Moment hierarchy for the transverse-field Ising antiferromagnet on the body-centred tetragonal lattice, J = (1, 0.3), h = 1.2

Spins 1/2 with Pauli matrices X, Y, Z sit on the infinite body-centred tetragonal lattice (square layers, each over the squares' centres of the last). Its 3D cell has one site (A), and A(0,0,1) is A shifted by (0,0,1) cells. Each cell's six bonds form two symmetry classes:
class 1, J₁ = 1: A–A(0,0,1), A–A(1,−1,0) (in a layer, making sheets)
class 2, J₂ = 0.3: A–A(1,0,0), A–A(0,1,0), A–A(1,0,1), A–A(0,1,1) (between layers, making a connected net)
H = Σ J ZᵢZⱼ − h Σ Xᵢ counts each bond once, with h = 1.2. Bound the ground-state energy per site, e.

Bounds and proved ranges are rounded outwards (lower ends down, upper ends up). Gaps and percentages come from the printed numbers.

Let z₁, z₂ be the means of ⟨ZZ⟩ over each class and x that of ⟨X⟩ over the sites. Then e = 2z₁ + 1.2 z₂ − 1.2 x. Squares give a first bound. Products are symmetrized, so that anticommuting strings cancel, and a string outside H is bounded by ±1.
Call A site 0 and A(0,0,1), A(0,0,−1), A(1,−1,0), A(−1,1,0), A(1,0,0), A(−1,0,0), A(0,1,0), A(0,−1,0), A(1,0,1), A(−1,0,−1), A(0,1,1), A(0,−1,−1) sites 1 to 12, with T₁ = Z₀Z₁+Z₀Z₂+Z₀Z₃+Z₀Z₄, T₂ = Z₀Z₅+Z₀Z₆+Z₀Z₇+Z₀Z₈+Z₀Z₉+Z₀Z₁₀+Z₀Z₁₁+Z₀Z₁₂ and T₃ = X₀. For V = −2.16 − 0.41 T₁ − 0.09 T₂ + T₃,
  0 ≤ V² = 4.6656 + 1.7712 T₁ + 0.3888 T₂ − 4.32 T₃ + 0.1681 T₁² + 0.0738 T₁T₂ − 0.82 T₁T₃ + 0.0081 T₂² − 0.18 T₂T₃ + T₃².
On average T₁ = 4z₁, T₂ = 8z₂, T₃ = x, T₁² ≤ 16, T₁T₂ ≤ 16 + 16z₂, T₁T₃ = 0, T₂² ≤ 48 + 16z₁, T₂T₃ = 0 and T₃² = 1, so 7.2144 z₁ + 4.2912 z₂ − 4.32 x ≥ −9.9248.
Multiplying by 0.2772 gives e ≥ −2.75116 + R, with the remainder R = 0.00017 z₁ + 0.01048 z₂ − 0.0025 x (rounded away from zero). Since z₁ ≥ −1, z₂ ≥ −1 and x ≤ 1, R ≥ −0.01315. So e ≥ −2.7644.

Any state bounds e from above. These repeat a unit along the given cell vectors, perhaps with commuting or disjoint gates on top, so that interval arithmetic can evaluate them on the infinite lattice.
optimized unit | repeated by | e ≤
two unentangled spins | (1,0,0) (1,−1,1) (0,1,1) | −2.18 + 10⁻⁶
two spins with 12 commuting gates exp(−iθSᶻSᶻ), one a bond, in local axes | (1,0,0) (1,−1,1) (0,1,1) | −2.1815
one 14-site cluster | (2,1,1) (2,−3,−1) (1,0,2) | −2.1809
one 14-site cluster joined by three 4-site gates | (2,−1,−1) (1,0,2) (0,3,1) | −2.1813

The matrix ⟨P†Q⟩ over any list of operators is positive semidefinite in every state. A ground state averaged over symmetries keeps its energy, so entries can be equated under translations and 16 point operations, and many vanish or coincide by spin symmetries and time reversal. Optimizing over the remaining entries, or moments, is a semidefinite program, whose dual certificate is verified in interval arithmetic. The list is centred on A, with 1 included, and reach is the sum of an operator's sites' distances from the centre, in bonds. For example, with A, A(0,0,1), A(1,0,0), A(0,0,−1) as sites 0 to 3, the matrix's real part includes
P \ Q | Z₀ | Z₁ | Z₂ | Z₃ | iY₀
Z₀ | 1 | z₁ | z₂ | z₁ | x
Z₁ | z₁ | 1 | ⟨Z₁Z₂⟩ | ⟨Z₁Z₃⟩ | 0
Z₂ | z₂ | ⟨Z₁Z₂⟩ | 1 | z₂ | 0
Z₃ | z₁ | ⟨Z₁Z₃⟩ | z₂ | 1 | 0
iY₀ | x | 0 | 0 | 0 | 1

rung | operators added (how many) | moments | e ≥ | relative gap to −2.1815 | uncertified z₁, z₂, x | seconds
1 | X, Y, Z to reach 1 (39); H's own bond strings to reach 1 (12) | 35 | −2.2262 | 2.0% | −0.89, −0.004, 0.37 | <0.1
2 | X, Y, Z to reach 2 (165); H's own bond strings to reach 2 (36) | 180 | −2.2041 | 1.0% | −0.90, −0.003, 0.34 | 0.3
3 | other Pauli strings on bonds to reach 2 (288) | 898 | −2.1876 | 0.28% | −0.90, −0.001, 0.32 | 2
4 | X, Y, Z to reach 3 (441); H's own bond strings to reach 4 (216) | 2109 | −2.1854 | 0.18% | −0.90, −0.001, 0.32 | 20

Starting from rung 3's −2.1876, each group of operators is either dropped or extended by one shell, and the extensions' gains were used to choose rung 4:
operators | e ≥ if dropped | next reach (how many) | moments | e ≥ if extended
X, Y, Z | −2.1976 | 3 (441) | 1470 | −2.1855
H's own bond strings | −2.1876 | 3 (120) | 1196 | −2.1862
other Pauli strings on bonds | −2.2041 | not run | – | –
Dropping other Pauli strings on bonds costs most, 0.0165 or 270% of that rung's gap. Of the extensions that were run, that of X, Y, Z gains most, 0.0021 or 34% of that rung's gap.

Rung 4 raises the −2.7644 worked out above to −2.1854, with a separate certificate that isn't printed. So −2.1854 ≤ e ≤ −2.1815. Diagonalizing 15 sites with periods (2,1,2) (2,−1,−1) (1,−2,1) gives an uncertified −1.6509, which the upper bound rules out for the infinite lattice. Minimizing and maximizing a mean under rung 3 and e ≤ −2.1815 bounds it too.
symmetry-averaged mean | rung 4, uncertified | best trial state | proved range
z₁ | −0.903 | −0.908 | −0.934 to −0.862
z₂ | −0.001 | −0.0003 | −0.005 to 0.003
x | 0.315 | 0.305 | 0.261 to 0.379
ZZ on A–A(1,1,1) (2 steps) | −0.004 | not run | −0.927 to 0.927
ZZ on A–A(1,−1,1) (2 steps) | 0.902 | not run | 0.858 to 0.934
ZZ on A–A(2,1,1) (3 steps) | 0.000 | not run | −0.007 to 0.007
ZZ on A–A(2,−1,−1) (3 steps) | −0.0004 | not run | not run

At other values of h, rung 3 and a state with commuting gates, its repeating unit and angles chosen afresh for each row, give these bounds, beside the rung's uncertified means:
h | e ≥ | e ≤ | relative gap | z₁ | z₂ | x | ZZ on A–A(1,1,1)
0.45 | −2.0257 | −2.0253 | 0.020% | −0.99 | 0.00 | 0.11 | 0.001
0.7 | −2.0626 | −2.0614 | 0.058% | −0.97 | −0.0001 | 0.18 | −0.0004
0.95 | −2.1164 | −2.1134 | 0.14% | −0.94 | −0.0003 | 0.25 | −0.004
1.45 | −2.2765 | −2.2660 | 0.46% | −0.85 | −0.002 | 0.39 | −0.01
1.7 | −2.3837 | −2.3674 | 0.69% | −0.79 | −0.003 | 0.47 | −0.01
2.2 | −2.6549 | −2.6223 | 1.2% | −0.64 | −0.01 | 0.62 | −0.01